A renormalized lower bound for the spin-½ XYZ chain with off-diagonal exchange

Each site n ∈ ℤ has a spin Sₙ of length ½ (ħ = 1), and

H = Σₙ [SˣₙSˣₙ₊₁ + 0.5 (SʸₙSʸₙ₊₁ + SᶻₙSˣₙ₊₁ + SˣₙSᶻₙ₊₁) + 0.2 SᶻₙSᶻₙ₊₁].

Bound the ground-state energy per site, e, by consistent marginals that a matrix-product tensor compresses.

Bounds are rounded outwards (lower ones down, upper ones up). Gaps come from the printed numbers.

Turning every second spin by π about y makes the summand −SˣₙSˣₙ₊₁ + 0.5 SʸₙSʸₙ₊₁ − 0.2 SᶻₙSᶻₙ₊₁ − 0.5 (SᶻₙSˣₙ₊₁ + SˣₙSᶻₙ₊₁), and all below is in that frame. Take the matrix-product state with A(↑) = [[−13, −6], [−6, 1]] and A(↓) = [[20, −4], [−4, −2]]. On the entries 11, 12, 22 of a symmetric M, its transfer map M → ΣAMAᵀ is [[569, −4, 52], [−2, −1, 2], [52, 4, 5]], with leading eigenvalue 573.77. Contracting with the fixed point [[0.916, −0.003], [−0.003, 0.084]] (shown rounded) on both sides gives ⟨SˣₙSˣₙ₊₁⟩ = 0.2085, ⟨SʸₙSʸₙ₊₁⟩ = −0.0453, ⟨SᶻₙSᶻₙ₊₁⟩ = 0.0771, ⟨SᶻₙSˣₙ₊₁⟩ = 0.0741 and ⟨SˣₙSᶻₙ₊₁⟩ = 0.0741, so e ≤ −0.3206. Bond dimension χ = 16 gives e ≤ −0.320894. The best product state found has −0.310078, which puts the correlation energy at about 0.010816. Gaps to −0.320894, in brackets below, are fractions of that.

Minimizing the energy over density matrices of a window whose left and right marginals agree gives e ≥ −0.42501 on 2 sites (963%), −0.331 on 3 (93%), −0.331 on 4 (93%), −0.3228 on 5 (18%), −0.3228 on 6 (18%) and −0.32135 on 7 (4.2%), the last in 2 s.

Beyond six sites, keep only ω = (1⊗W⊗1)ρ(1⊗W⊗1)ᵀ, of side 4χ², where W sends the inner spins to the product of their matrices: ↑↑ → [[205, 72], [72, 37]], ↑↓ → [[−236, 64], [−124, 22]], ↓↑ → [[−236, −124], [64, 22]], ↓↓ → [[416, −72], [−72, 20]], and so on. If R and L multiply in one more spin's matrix on the right and on the left, the next length's ω′ ⪰ 0 has tr_right ω′ = (1⊗R)ω(1⊗R)ᵀ and tr_left ω′ = (L⊗1)ω(L⊗1)ᵀ. The true state meets all these conditions whatever the tensor, so each entry below is a lower bound on e. A column ends when it stalls, closes the gap or grows costly.

sites | side of ρ | the tensor above | a χ = 3 tensor with energy −0.320891 | a χ = 4 tensor with energy −0.320893
8 | 256 | −0.32135 (4.2%), 0.3 s | −0.32135 (4.2%), 0.8 s | −0.32135 (4.2%), 4 s
12 | 4096 | −0.32119 (2.7%), 0.6 s | −0.320935 (0.38%), 2 s | −0.320929 (0.32%), 19 s
16 | 65536 | −0.32119 (2.7%), 1 s | −0.320914 (0.18%), 4 s | −0.320902 (0.074%), 35 s
24 | 2²⁴ | not run | −0.320913 (0.18%), 7 s | −0.320901 (0.065%), 71 s
32 | 2³² | not run | −0.320913 (0.18%), 10 s | not run

Compression leaves a gap of 0.000007 at best in this table, 65 times smaller than the 0.000456 of seven full sites. A random χ = 2 tensor gives −0.32118 (2.6%) on 12 sites, which beats the tensor above there. Altogether −0.320901 ≤ e ≤ −0.320894. The lower bound comes from the table's entry for 24 sites and χ = 4, and the upper from the state with χ = 16, by separate certificates that are not printed.

uncertified mean, in the turned frame | optimum on 24 sites, χ = 4 | a trial state of large χ
SˣₙSˣₙ₊₁ | 0.2043 | 0.2043
SʸₙSʸₙ₊₁ | −0.0477 | −0.0477
SᶻₙSᶻₙ₊₁ | 0.0824 | 0.0823
SᶻₙSˣₙ₊₁ | 0.0762 | 0.0763
SˣₙSᶻₙ₊₁ | 0.0762 | 0.0763